Choosing moments to bound the energy of the cation of m-divinylbenzene in the Hubbard model

The neutral parent is C₁₀H₁₀, with the SMILES C=Cc1cccc(C=C)c1. Its 10 carbons, numbered in that order, have one π orbital each, and the 10 bonds are 1–2–…–9, 3–10 and 7–10. The Hamiltonian is H = −t Σ hᵢⱼ + U Σ nᵢ↑nᵢ↓, where hᵢⱼ = Σσ (c†ᵢσ cⱼσ + h.c.) hops along a bond. Here t = 1 and U = 3, so energies are in units of t.

E₀ is the lowest energy of this finite lattice model with nine π electrons. Which of 11 families of constraints raise a lower bound on it most cheaply?

Bounds are rounded outwards (lower ones down, upper ones up), and in the table of candidates, shares between 1.5% and 2% are rounded down. Unless stated otherwise, gaps and percentages come from the printed numbers.

The Hückel levels are ±2.222, ±1.618, ±1.240, ±0.726 and ±0.618, so nine free electrons leave an open shell, with one in the orbital at −0.618, at a total of −12.23. With the interaction, the best determinant found gives E₀ ≤ −6.608, and a Lanczos vector of spin 1/2 over 52,920 determinants gives E₀ ≤ −7.756. Their difference, 1.148, serves as the correlation energy.

A ground state chosen with total Sᶻ = ½ makes the matrix ⟨A†B⟩ positive semidefinite for A, B in any list of operators, and has ⟨A†(Σnᵢ − 9)⟩ = ⟨A†(Sᶻ − ½)⟩ = 0, so the least ⟨H⟩ under these conditions is a lower bound. The first list has 1, cᵢσ, nᵢ, nᵢ↑nᵢ↓, cᵢ↑cᵢ↓, the spins Sᵢ and their adjoints. Averaging over the symmetry (1↔9, 2↔8, 3↔7, 4↔6) leaves 331 unknown moments, and the bound is −12.230, which up to rounding is no better than dropping the interaction. No state has the optimal moments found. They make atom 5 empty, single and double with probabilities p₀ = 0.0002, p₁ = 0.9998 and p₂ = 0.0000, for which Cauchy–Schwarz limits √(⟨h₄₅⟩² + ⟨h₅₆⟩²) to √(8p₁)(√p₀ + √p₂) = 0.04, yet they have √(1.342² + 1.342²) = 1.90.

At atom 3 the equations of motion are
  [c₃↑, H] = −c₂↑ − c₄↑ − c₁₀↑ + 3n₃↓c₃↑,
  [n₃↓c₃↑, H] = 3n₃↓c₃↑ − (n₃↓c₂↑ − S⁻₃c₂↓ + c†₂↓c₃↑c₃↓) − (n₃↓c₄↑ − S⁻₃c₄↓ + c†₄↓c₃↑c₃↓) − (n₃↓c₁₀↑ − S⁻₃c₁₀↓ + c†₁₀↓c₃↑c₃↓).
They suggest some of these 11 candidates, each taken together with adjoints, spin-rotated images and i ↔ j:
- Hubbard operators: nᵢ↓cᵢ↑ on the 10 atoms
- bond hops: c†ᵢσ cⱼσ′ on the 10 bonds
- bond pairs: cᵢσ cⱼσ′ on the 10 bonds
- spin-dressed electrons: Sᶻᵢcⱼ↑ + S⁻ᵢcⱼ↓ on the 10 bonds
- charge-dressed electrons: nᵢcⱼ↑ on the 10 bonds
- pair-dressed holes: c†ⱼ↓cᵢ↑cᵢ↓ on the 10 bonds
- spin-3/2 operators: S⁺ᵢcⱼ↓ on the 10 bonds
- assisted hops: Σσ (nᵢ,−σ − ½)c†ᵢσ cⱼσ on the 10 bonds
- distant pair dressings: c†ₖ↓cᵢ↑cᵢ↓ on the 12 pairs i, k two bonds apart
- distant hops: c†ᵢσ cₖσ′ on the 12 pairs i, k two bonds apart
- two-site density matrices: ρ ⪰ 0 on the 10 bonds

Each round tries every candidate left. The table gives the share of the remaining gap that it closes, and in brackets the moments that it adds. Of those that close at least 2% and a third of the round's largest share, the best per added moment is kept. A row ends when its family is kept, and too large means over 3500 moments. Nothing tried in round 6 reaches 2%, so we stop there. Figures for sets whose bounds aren't printed use unrounded values.

candidate | round 1 | round 2 | round 3 | round 4 | round 5 | round 6
Hubbard operators | 81% (142) | 72% (112)
bond hops | 76% (599) | 62% (579) | 4% (579) | 4% (524) | 3% (498) | 1.5% (474)
bond pairs | 37% (245) | 26% (225) | <0.1% (225) | 0.1% (206) | 4% (168) | 0.1% (168)
spin-dressed electrons | 0% (387) | 40% (357) | 48% (517)
charge-dressed electrons | 45% (370) | 21% (340) | 14% (500) | 13% (786) | 19% (1036)
pair-dressed holes | 45% (348) | 23% (328) | 11% (488) | 16% (786)
spin-3/2 operators | 0% (565) | 9% (540) | 6% (700) | 14% (881) | 10% (1133) | too large
assisted hops | 43% (479) | 21% (449) | 0.3% (442) | 0.1% (442) | 0.3% (404) | 0% (368)
distant pair dressings | 0.3% (451) | 7% (451) | 4% (619) | 5% (997) | 10% (1306) | too large
distant hops | 0% (744) | 7% (744) | 0% (720) | 1.6% (659) | 1% (645) | 0.2% (617)
two-site density matrices | 40% (30)

round | added | moments | largest block | seconds for the kept set | E₀ ≥ | gap/correlation energy
1 | two-site density matrices | 361 | 17 | 0.1 | −10.456 | 235%
2 | Hubbard operators | 473 | 17 | 0.2 | −8.516 | 66%
3 | spin-dressed electrons | 990 | 22 | 0.9 | −8.152 | 34%
4 | pair-dressed holes | 1776 | 32 | 2.1 | −8.087 | 29%
5 | charge-dressed electrons | 2812 | 42 | 5.9 | −8.025 | 23%

The spin-dressed electrons work together with the two-site density matrices: they raise the bound by under 0.001 in round 1, but by 1.079 in round 2. Once the Hubbard operators are in, the gain from bond hops falls from 1.680 to 0.034. Leaving one family out of the final set multiplies its gap by 1.00 (two-site density matrices), 2.5 (Hubbard operators), 2.1 (spin-dressed electrons), 1.28 (pair-dressed holes) and 1.23 (charge-dressed electrons).

Here are some uncertified moments of the optima found, beside the symmetry-averaged trial state's. Some spin correlations are left out.

moment | round 1 | round 2 | round 5 | trial state
⟨n₁⟩ | 0.796 | 0.942 | 0.919 | 0.911
⟨n₂⟩ | 0.837 | 0.929 | 0.918 | 0.913
⟨n₃⟩ | 0.944 | 0.859 | 0.880 | 0.881
⟨n₄⟩ | 0.953 | 0.881 | 0.885 | 0.857
⟨n₅⟩ | 1.013 | 0.895 | 0.915 | 0.940
⟨n₁₀⟩ | 0.926 | 0.883 | 0.881 | 0.937
⟨n₁↑n₁↓⟩ | 0.042 | 0.062 | 0.069 | 0.073
⟨n₂↑n₂↓⟩ | 0.057 | 0.102 | 0.104 | 0.108
⟨n₃↑n₃↓⟩ | 0.043 | 0.092 | 0.108 | 0.120
⟨n₄↑n₄↓⟩ | 0.046 | 0.067 | 0.083 | 0.085
⟨n₅↑n₅↓⟩ | 0.078 | 0.086 | 0.101 | 0.125
⟨n₁₀↑n₁₀↓⟩ | 0.034 | 0.053 | 0.077 | 0.123
⟨h₁₂⟩ | 1.285 | 1.349 | 1.341 | 1.380
⟨h₂₃⟩ | 1.144 | 0.982 | 0.923 | 0.874
⟨h₃₄⟩ | 1.141 | 0.970 | 0.959 | 0.846
⟨h₃,₁₀⟩ | 1.082 | 0.987 | 1.007 | 1.122
⟨h₄₅⟩ | 1.310 | 1.149 | 1.140 | 1.188
⟨S₁·S₂⟩ | – | – | −0.407 | −0.413
⟨S₂·S₃⟩ | – | – | −0.176 | −0.133
⟨S₃·S₄⟩ | – | – | −0.186 | −0.106
⟨S₃·S₁₀⟩ | – | – | −0.207 | −0.228
⟨S₄·S₅⟩ | – | – | −0.291 | −0.274

With the multipliers checked in interval arithmetic, the families kept give −8.025 ≤ E₀ ≤ −7.756. For other values of U, here is the bracket with the first list and Hubbard operators, and the share of it that one more family closes.

U | 1 | 2 | 4 | 8 | 16
E₀ ≤ | −10.404 | −8.922 | −6.860 | −4.893 | −3.602
E₀ ≥ | −10.623 | −9.486 | −7.959 | −6.427 | −5.305
bond hops | 15% | 13% | 7% | 2% | 1%
bond pairs | 0% | 0.1% | 0.3% | 0% | 0.2%
spin-dressed electrons | 60% | 56% | 51% | 50% | 53%
charge-dressed electrons | 30% | 24% | 18% | 19% | 33%
pair-dressed holes | 27% | 17% | 9% | 5% | 3%
spin-3/2 operators | 9% | 5% | 2% | 1% | 1%
assisted hops | 5% | 6% | 6% | 20% | 49%
distant pair dressings | 9% | 5% | 4% | 3% | 2%
distant hops | 0% | 0% | 0% | 0% | 0%
two-site density matrices | 16% | 13% | 14% | 30% | 55%